Order of two Bloch levels at S in an orthorhombic lattice with space group Pmc2₁

A particle in the infinite continuum has H = −∇² + V, with

V = 0.8 C₁ + 0.4 C₂ − 0.5 C₃ − 0.8 C₄
C₁ = cos x
C₂ = cos y
C₃ = sin y sin z
C₄ = cos x sin y cos z

The coordinates are the phases bᵢ·r of the cell's reciprocal basis, so ∇² = ∂x² + 1.5∂y² + 2∂z², with energies in units of ħ²b₁²/2m. Reciprocal vectors G = (h, j, l) have integer entries, and |G|² = h² + 1.5j² + 2l².

At Bloch vector k = (1/2, 1/2, 0), sector A is even under (x, y, z) → (−x, y, z) and (x, −y, z + π). Sector B is odd under (−x, y, z) and (x, −y, z + π). Bound their lowest levels, E_A and E_B, and Δ = E_B − E_A.

Bounds are rounded outwards (lower ones down, upper ones up). Percentages, and bounds on Δ for this V, come from the printed numbers.

Term by term V ≥ −(0.8×1 + 0.4×1 + 0.5×1 + 0.8×1) = −2.5, and subdividing the cell proves V ≥ v = −1.83.

Sector A has symmetrized waves of kinetic energy 0.625, 2.625, 2.625, …, of which 15 are needed.

function | kinetic energy t | mean square
f₁ = cos(x/2) cos(y/2) | 0.625 | 1/4
f₂ = cos(3x/2) cos(y/2) | 2.625 | 1/4
f₃ = cos(x/2) sin(y/2) sin z | 2.625 | 1/8
f₄ = cos(x/2) sin(y/2) cos z | 2.625 | 1/8
f₅ = cos(x/2) cos(3y/2) | 3.625 | 1/4
f₆ = cos(3x/2) sin(y/2) sin z | 4.625 | 1/8
f₇ = cos(3x/2) sin(y/2) cos z | 4.625 | 1/8
f₈ = cos(3x/2) cos(3y/2) | 5.625 | 1/4
f₉ = cos(x/2) sin(3y/2) sin z | 5.625 | 1/8
f₁₀ = cos(x/2) sin(3y/2) cos z | 5.625 | 1/8
f₁₁ = cos(5x/2) cos(y/2) | 6.625 | 1/4
f₁₂ = cos(3x/2) sin(3y/2) sin z | 7.625 | 1/8
f₁₃ = cos(3x/2) sin(3y/2) cos z | 7.625 | 1/8
f₁₄ = cos(5x/2) sin(y/2) cos z | 8.625 | 1/8
f₁₅ = cos(5x/2) sin(3y/2) cos z | 11.625 | 1/8

C₁f₁ = (1/2) f₁ + (1/2) f₂
C₂f₁ = (1/2) f₁ + (1/2) f₅
C₃f₁ = (1/2) f₃ + (1/2) f₉
C₄f₁ = (1/4) f₄ + (1/4) f₇ + (1/4) f₁₀ + (1/4) f₁₃
Vf₁ = 0.6 f₁ + 0.4 f₂ − 0.25 f₃ − 0.2 f₄ + 0.2 f₅ − 0.2 f₇ − 0.25 f₉ − 0.2 f₁₀ − 0.2 f₁₃
C₁f₂ = (1/2) f₁ + (1/2) f₁₁
C₂f₂ = (1/2) f₂ + (1/2) f₈
C₃f₂ = (1/2) f₆ + (1/2) f₁₂
C₄f₂ = (1/4) f₄ + (1/4) f₁₀ + (1/4) f₁₄ + (1/4) f₁₅
Vf₂ = 0.4 f₁ + 0.2 f₂ − 0.2 f₄ − 0.25 f₆ + 0.2 f₈ − 0.2 f₁₀ + 0.4 f₁₁ − 0.25 f₁₂ − 0.2 f₁₄ − 0.2 f₁₅

So f₁ has energy θ = 0.625 + 0.6 = 1.225, and squared couplings (after normalization) w₂ = 0.4² = 0.16, w₃ = 0.25²/2 = 0.03125, w₄ = 0.2²/2 = 0.02, w₅ = 0.2² = 0.04, w₇ = 0.2²/2 = 0.02, w₉ = 0.25²/2 = 0.03125, w₁₀ = 0.2²/2 = 0.02 and w₁₃ = 0.2²/2 = 0.02. Orthogonal to f₁ and f₂, H ≥ t + v ≥ 2.625 − 1.83 = 0.795. So E = 0.681 is a lower bound if the Schur complement of H − E on f₁ and f₂ is nonnegative. Each other function lowers that by at most the product of its couplings over t + v − E, which leaves 1/4 × [[a, b], [b, c]], with
a = 0.544 − 0.05125/0.114 − 0.04/1.114 − 0.02/2.114 − 0.05125/3.114 − 0.02/5.114 ≥ 0.0287
c = 2.144 − 0.02/0.114 − 0.03125/2.114 − 0.06/3.114 − 0.16/4.114 − 0.03125/5.114 − 0.02/6.114 − 0.02/9.114 ≥ 1.884
|b| = |0.4 − 0.02/0.114 − 0.02/3.114| ≤ 0.2182
As a > 0 and ac ≥ b², E_A ≥ 0.681. From above, f₁ + u f₂ has energy (1.225 + 0.8 u + 2.825 u²)/(1 + u²), and u = −0.24 gives E_A ≤ 1.131.

Sector B starts at t = 0.625, 2.625, 2.625, …, of which 15 are needed.

function | t | mean square
g₁ = sin(x/2) sin(y/2) | 0.625 | 1/4
g₂ = sin(3x/2) sin(y/2) | 2.625 | 1/4
g₃ = sin(x/2) cos(y/2) sin z | 2.625 | 1/8
g₄ = sin(x/2) cos(y/2) cos z | 2.625 | 1/8
g₅ = sin(x/2) sin(3y/2) | 3.625 | 1/4
g₆ = sin(3x/2) cos(y/2) sin z | 4.625 | 1/8
g₇ = sin(3x/2) cos(y/2) cos z | 4.625 | 1/8
g₈ = sin(3x/2) sin(3y/2) | 5.625 | 1/4
g₉ = sin(x/2) cos(3y/2) sin z | 5.625 | 1/8
g₁₀ = sin(x/2) cos(3y/2) cos z | 5.625 | 1/8
g₁₁ = sin(5x/2) sin(y/2) | 6.625 | 1/4
g₁₂ = sin(3x/2) cos(3y/2) sin z | 7.625 | 1/8
g₁₃ = sin(3x/2) cos(3y/2) cos z | 7.625 | 1/8
g₁₄ = sin(5x/2) cos(y/2) cos z | 8.625 | 1/8
g₁₅ = sin(5x/2) cos(3y/2) cos z | 11.625 | 1/8

C₁g₁ = −(1/2) g₁ + (1/2) g₂
C₂g₁ = −(1/2) g₁ + (1/2) g₅
C₃g₁ = (1/2) g₃ − (1/2) g₉
C₄g₁ = −(1/4) g₄ + (1/4) g₇ + (1/4) g₁₀ − (1/4) g₁₃
Vg₁ = −0.6 g₁ + 0.4 g₂ − 0.25 g₃ + 0.2 g₄ + 0.2 g₅ − 0.2 g₇ + 0.25 g₉ − 0.2 g₁₀ + 0.2 g₁₃
C₁g₂ = (1/2) g₁ + (1/2) g₁₁
C₂g₂ = −(1/2) g₂ + (1/2) g₈
C₃g₂ = (1/2) g₆ − (1/2) g₁₂
C₄g₂ = (1/4) g₄ − (1/4) g₁₀ + (1/4) g₁₄ − (1/4) g₁₅
Vg₂ = 0.4 g₁ − 0.2 g₂ − 0.2 g₄ − 0.25 g₆ + 0.2 g₈ + 0.2 g₁₀ + 0.4 g₁₁ + 0.25 g₁₂ − 0.2 g₁₄ + 0.2 g₁₅

Here θ = 0.625 − 0.6 = 0.025, and w₂ = 0.4² = 0.16, w₃ = 0.25²/2 = 0.03125, w₄ = 0.2²/2 = 0.02, w₅ = 0.2² = 0.04, w₇ = 0.2²/2 = 0.02, w₉ = 0.25²/2 = 0.03125, w₁₀ = 0.2²/2 = 0.02 and w₁₃ = 0.2²/2 = 0.02. Keeping g₁ and g₂, with E = −0.147 below 2.625 − 1.83:
a = 0.172 − 0.05125/0.942 − 0.04/1.942 − 0.02/2.942 − 0.05125/3.942 − 0.02/5.942 ≥ 0.0738
c = 2.572 − 0.02/0.942 − 0.03125/2.942 − 0.06/3.942 − 0.16/4.942 − 0.03125/5.942 − 0.02/6.942 − 0.02/9.942 ≥ 2.4823
|b| = |0.4 + 0.02/0.942 + 0.02/3.942| ≤ 0.4264
As a > 0 and ac ≥ b², E_B ≥ −0.147. From above, g₁ + u g₂ has energy (0.025 + 0.8 u + 2.425 u²)/(1 + u²), and u = −0.16 gives E_B ≤ −0.039.

So far −1.278 ≤ Δ ≤ −0.72, which already puts B lower. Now let P project on a sector's n functions of least kinetic energy, listed above or not. Ritz's upper bound ignores the rest. Schur's lower bound keeps the couplings to them, but lowers V to −1.83 among them. Aronszajn's lowers W = V + 1.83 ≥ 0 to WP(PWP)⁻¹PW, and also bounds the second level, which Temple's inequality needs.

sector | n | Ritz (upper) | Schur | Aronszajn | Temple | (upper − best lower)/splitting | time
A | 1 | 1.23 | 0.48 | 0.55 | no bound | 58% | 5 ms
A | 4 | 1.107 | 1.014 | 1.019 | 0.929 | 7.5% | 4 ms
A | 10 | 1.0764 | 1.0695 | 1.0696 | 1.0554 | 0.58% | 5 ms
A | 28 | 1.071445 | 1.071370 | 1.071371 | 1.070900 | 0.0063% | 7 ms
A | 63 | 1.07138039 | 1.07138004 | 1.07138004 | 1.07137570 | 3.0×10⁻⁵% | 15 ms
B | 1 | 0.03 | −0.23 | −0.19 | −0.42 | 19% | 5 ms
B | 4 | −0.062 | −0.111 | −0.109 | −0.148 | 4.0% | 4 ms
B | 10 | −0.0903 | −0.0965 | −0.0962 | −0.1059 | 0.51% | 5 ms
B | 28 | −0.095152 | −0.095197 | −0.095196 | −0.095398 | 0.0038% | 7 ms
B | 63 | −0.09519148 | −0.09519182 | −0.09519182 | −0.09519467 | 2.9×10⁻⁵% | 15 ms

Hence −1.16657221 ≤ Δ ≤ −1.16657152, and B is lower. Among all the levels at this k (uncertified), E_A is band 4 and E_B is band 1.

First-order perturbation theory gives Δ = −1.2. Second order gives 1.225 − 0.21125/2 − 0.04/3 − 0.02/4 − 0.05125/5 − 0.02/7 ≈ 1.088 for A, which is provably too high, by about 1.4% of |Δ|. For B it gives 0.025 − 0.21125/2 − 0.04/3 − 0.02/4 − 0.05125/5 − 0.02/7 ≈ −0.112, which is provably too low, by about 1.4% of |Δ|.

By Hellmann–Feynman, ⟨C⟩ is a level's slope in that term's amplitude. The means in the converged states are uncertified, and the last column is proved.

term | mean in f₁ | in state A | in g₁ | in state B | Δ without the term
C₁ | 1/2 | 0.25 | −1/2 | −0.65 | [−0.383, −0.382]
C₂ | 1/2 | 0.41 | −1/2 | −0.54 | [−0.784, −0.783]
C₃ | 0 | 0.11 | 0 | 0.07 | [−1.18, −1.17]
C₄ | 0 | 0.04 | 0 | 0.06 | [−1.16, −1.15]